The Neumann gap of a polyomino of 23 squares

· · · · A · · ·
· B · · C · · ·
· D E F G H · ·
· · I · J K L M
N O P Q R · · ·
· S · T · · · ·
· U · V W · · ·

With ∂ψ/∂n = 0 on the boundary of these 23 unit squares, the continuum −∇² has λ₁ = 0. Bound λ₂. Where is its eigenfunction steepest?

Bounds are rounded outwards (lower ones down, upper ones up). Widths come from the printed bounds.

Let m be the mean of ψ on a square. Over adjacent pairs, Σ(m − m′)² ≤ ∫|∇ψ|², and the variance within the squares is at most ∫|∇ψ|²/π². Adding the variances between and within them gives 1/λ₂ ≤ 1/a + 1/π², where a is the gap of the squares' graph Laplacian.

Dropping FG and HK leaves a tree. Join every pair of squares by its path. By Cauchy–Schwarz, 23/a is at most the largest total length of the paths through one link.

link | smaller side | sizes | each side's summed distances to it | total length
PQ | BDEFINOPSU | 10, 13 | 21, 37 | 10×13 + 13×21 + 10×37 = 773
QR | ACGHJKLMR | 9, 14 | 22, 37 | 9×14 + 14×22 + 9×37 = 767
JR | ACGHJKLM | 8, 15 | 14, 51 | 8×15 + 15×14 + 8×51 = 738
IP | BDEFI | 5, 18 | 8, 58 | 5×18 + 18×8 + 5×58 = 524
EI | BDEF | 4, 19 | 4, 76 | 4×19 + 19×4 + 4×76 = 456
GJ | ACGH | 4, 19 | 4, 72 | 4×19 + 19×4 + 4×72 = 440
OP | NOSU | 4, 19 | 4, 63 | 4×19 + 19×4 + 4×63 = 404
JK | KLM | 3, 20 | 3, 74 | 3×20 + 20×3 + 3×74 = 342
QT | TVW | 3, 20 | 3, 62 | 3×20 + 20×3 + 3×62 = 306
DE | BD | 2, 21 | 1, 96 | 2×21 + 21×1 + 2×96 = 255
KL | LM | 2, 21 | 1, 94 | 2×21 + 21×1 + 2×94 = 251
CG | AC | 2, 21 | 1, 92 | 2×21 + 21×1 + 2×92 = 247
OS | SU | 2, 21 | 1, 83 | 2×21 + 21×1 + 2×83 = 229
TV | VW | 2, 21 | 1, 82 | 2×21 + 21×1 + 2×82 = 227
BD | B | 1, 22 | 0, 117 | 22 + 117 = 139
LM | M | 1, 22 | 0, 115 | 22 + 115 = 137
AC | A | 1, 22 | 0, 113 | 22 + 113 = 135
SU | U | 1, 22 | 0, 104 | 22 + 104 = 126
VW | W | 1, 22 | 0, 103 | 22 + 103 = 125
EF | F | 1, 22 | 0, 98 | 22 + 98 = 120
GH | H | 1, 22 | 0, 94 | 22 + 94 = 116
NO | N | 1, 22 | 0, 85 | 22 + 85 = 107

So a ≥ 23/773 and λ₂ ≥ 0.0296. The full Laplacian has the diagonal (1, 1, 2, 2, 3, 2, 4, 2, 2, 3, 3, 2, 1, 1, 3, 3, 3, 2, 2, 2, 1, 2, 1). With 0.0999 taken off it, the pivots are 0.900, 0.900, 0.789, 0.789, 1.63, 1.29, 1.86, 1.36, 0.826, 1.99, 1.03, 0.927, −0.178, 0.900, 1.79, 2.29, 2.46, 2.69, 1.14, 1.48, 0.021, 1.11, 0.00068. Only M's is negative, so a > 0.0999 and λ₂ ≥ 0.0988. From above, try a bilinear ψ with these corner values:

  ·   ·   ·   · −15 −15   ·   ·   ·
  ·   1   1   · −14 −14   ·   ·   ·
  ·   1   1  −3  −9 −12 −13   ·   ·
  ·   1   2   0  −8 −11 −14 −19 −20
 20  18  10   6  −3  −8 −15 −19 −20
 20  19  16   5   1  −3   ·   ·   ·
  ·  22  22   5   6   6   ·   ·   ·
  ·  24  24   6   6   6   ·   ·   ·

Summed from A to W, ∫|∇ψ|² = (6 + 0 + 96 + 4 + 82 + 322 + 60 + 28 + 352 + 196 + 172 + 124 + 6 + 16 + 280 + 424 + 292 + 244 + 144 + 76 + 24 + 4 + 0)/6 = 492, ∫ψ² = (7572 + 36 + 5448 + 58 + 40 + 1060 + 3630 + 5638 + 904 + 2122 + 5266 + 10162 + 13692 + 13348 + 9064 + 3280 + 322 + 502 + 14112 + 682 + 19056 + 1192 + 1296)/36 = 19747/6 and ∫ψ = −5/4. Without its mean, ψ gives λ₂ ≤ 0.150. On triangles of diameter h, Crouzeix–Raviart elements with Liu's correction, and conforming linear ones, give these lower and upper bounds:

h | edges | lower | upper | width/upper | time
1 | 160 | 0.112 | 0.152 | 26% | 8 ms
1/2 | 596 | 0.122 | 0.139 | 12% | 20 ms
1/4 | 2296 | 0.1268 | 0.1332 | 4.8% | 30 ms
1/8 | 9008 | 0.1287 | 0.1313 | 2.0% | 0.2 s (also bounding λ₃ to λ₆)

As the last mesh also gives λ₃ ≥ 0.193, the level is simple. An accurate trial state spends these percentages of its kinetic energy in each square, uncertified:

 ·  ·  ·  · <1  ·  ·  ·
 · <1  ·  ·  2  ·  ·  ·
 · <1  4  9  4  1  ·  ·
 ·  · 10  ·  8  6  3  1
 1 10 14 10  9  ·  ·  ·
 ·  5  ·  2  ·  ·  ·  ·
 ·  1  · <1 <1  ·  ·  ·

I, O and P take 34% of it, on 13% of the area.